Barta's bound for the XY model on a 12-site fragment of the simple cubic lattice

For 12 spins 1/2, H = Σ (SᵢˣSⱼˣ + SᵢʸSⱼʸ) over 17 bonds: 1–2, 2–3, 2–5, 2–9, 3–4, 3–6, 3–10, 5–6, 5–7, 5–11, 6–8, 6–12, 7–8, 9–10, 9–11, 10–12, 11–12. Bound the lowest energy E with total Sᶻ = 0, and the step from E to the lowest energy with Sᶻ = 1.

Bounds are rounded outwards (lower ones down, upper ones up) unless marked “about”, and the stars' minima are rounded down. Errors and the step's range come from the printed bounds.

Rotating the sublattice {1,3,5,8,9,12} by π about z (Marshall) makes every exchange element −1/2, so E ≥ min Hψ/ψ for any ψ > 0 on the 924 configurations with 6 spins down. If a counts antiparallel bonds, ψ = 1 has Hψ/ψ = −0.5a. As a is at most 17 and averages 17×2×6×6/(12×11) = 102/11, −8.5 ≤ E ≤ −4.636.

Take ψ = tᵃ with t = 1.15. Exchanging an antiparallel bond's spins adds −½t^(the change in a) to the diagonal energy. The worst configuration at each a:
a | configurations | down spins of the worst | Hψ/ψ
17 | 2 | {2,4,6,7,10,11} | −½(t⁻² + 2t⁻³ + 6t⁻⁴ + 4t⁻⁵ + 4t⁻⁶) ≥ −4.610
15 | 4 | {2,4,6,8,10,11} | −½(t² + t⁻² + 4t⁻³ + 6t⁻⁴ + 2t⁻⁵ + t⁻⁶) ≥ −4.783
14 | 8 | {2,3,6,7,10,11} | −½(t³ + t⁻¹ + 4t⁻² + 2t⁻³ + 5t⁻⁴ + t⁻⁵) ≥ −5.043
13 | 30 | {1,3,6,7,10,11} | −½(t² + 2t + 1 + 6t⁻² + 2t⁻³ + t⁻⁴) ≥ −5.524
12 | 54 | {2,3,5,8,10,11} | −½(2t + 5 + t⁻¹ + 4t⁻²) ≥ −5.598
11 | 124 | {1,3,6,8,9,11} | −½(2t² + 2t + 2 + 4t⁻¹ + t⁻²) ≥ −5.590
10 | 180 | {2,3,6,8,9,11} | −½(2t² + 4t + 3 + t⁻¹) ≥ −5.558
9 | 198 | {2,4,5,8,9,11} | −½(2t⁴ + 2t² + 2t + 2 + t⁻²) ≥ −5.600
8 | 168 | {2,3,7,8,9,10} | −½(2t⁴ + 4t² + 2t) ≥ −5.545
7 | 108 | {2,4,5,7,9,11} | −½(t⁶ + 2t⁴ + 2t² + 2t) ≥ −5.379
6 | 40 | {1…6} | −½(2t⁵ + 2t³ + 2t²) ≥ −4.855
5 | 6 | {1,2,5,7,9,11} | −½(2t⁶ + 2t⁴ + t²) ≥ −4.724
4 | 2 | {1,2,3,4,9,10} | −½(2t⁶ + 2t⁴) ≥ −4.063
So E ≥ −5.600. Raising t worsens the row a = 9, and lowering it a = 12. Numerically, those values of a hold 16% and 13% of the true state's weight.

For comparison, a star of d bonds with Sᶻ = m has its lowest level at −Δ/4 − ½√((d+1)²/4 + (Δ² − 1)m²) if |m| ≤ (d − 1)/2, where Δ = 0 is the zz coupling. Its polarized states, at Δd/4, lie higher. H is the sum of the stars of 1, 2, 3 and 4 bonds around {1,3,5,8,9,12}, with the minima −2/4, −½√(1.5² − 1×0.5²), −4/4 and −½√(2.5² − 1×0.5²), so E ≥ −0.5 − 0.708 − 2×1 − 2×1.225 = −5.658.

The eigenvector certifies −4.98534 ≤ E ≤ −4.98533. Barta's and Rayleigh's bounds, each optimized, with parameters counted after symmetry and errors relative to that upper end:
  tᵃ (1 parameter): −5.598 (12%) and −4.903 (1.7%)
  a factor per bond (11 parameters): −5.414 (8.6%) and −4.947 (0.77%)
  + pairs at distance 2 (23 parameters): −5.151 (3.3%) and −4.9784 (0.14%)
  + all pairs (30 parameters, 0.1 s): −5.103 (2.4%) and −4.9817 (0.073%)
Rayleigh's best t is about 1.155, and at its unrounded value Barta's bound is about −5.64.

With 5 spins down, such functions give [−4.977, −4.8623]. So by them alone the step lies between −4.977 + 4.9817 = 0.0047 and −4.8623 + 5.103 = 0.2407. That sector's eigenvector certifies [−4.86502, −4.86501], and the two eigenvectors narrow the difference to [0.12031, 0.12033].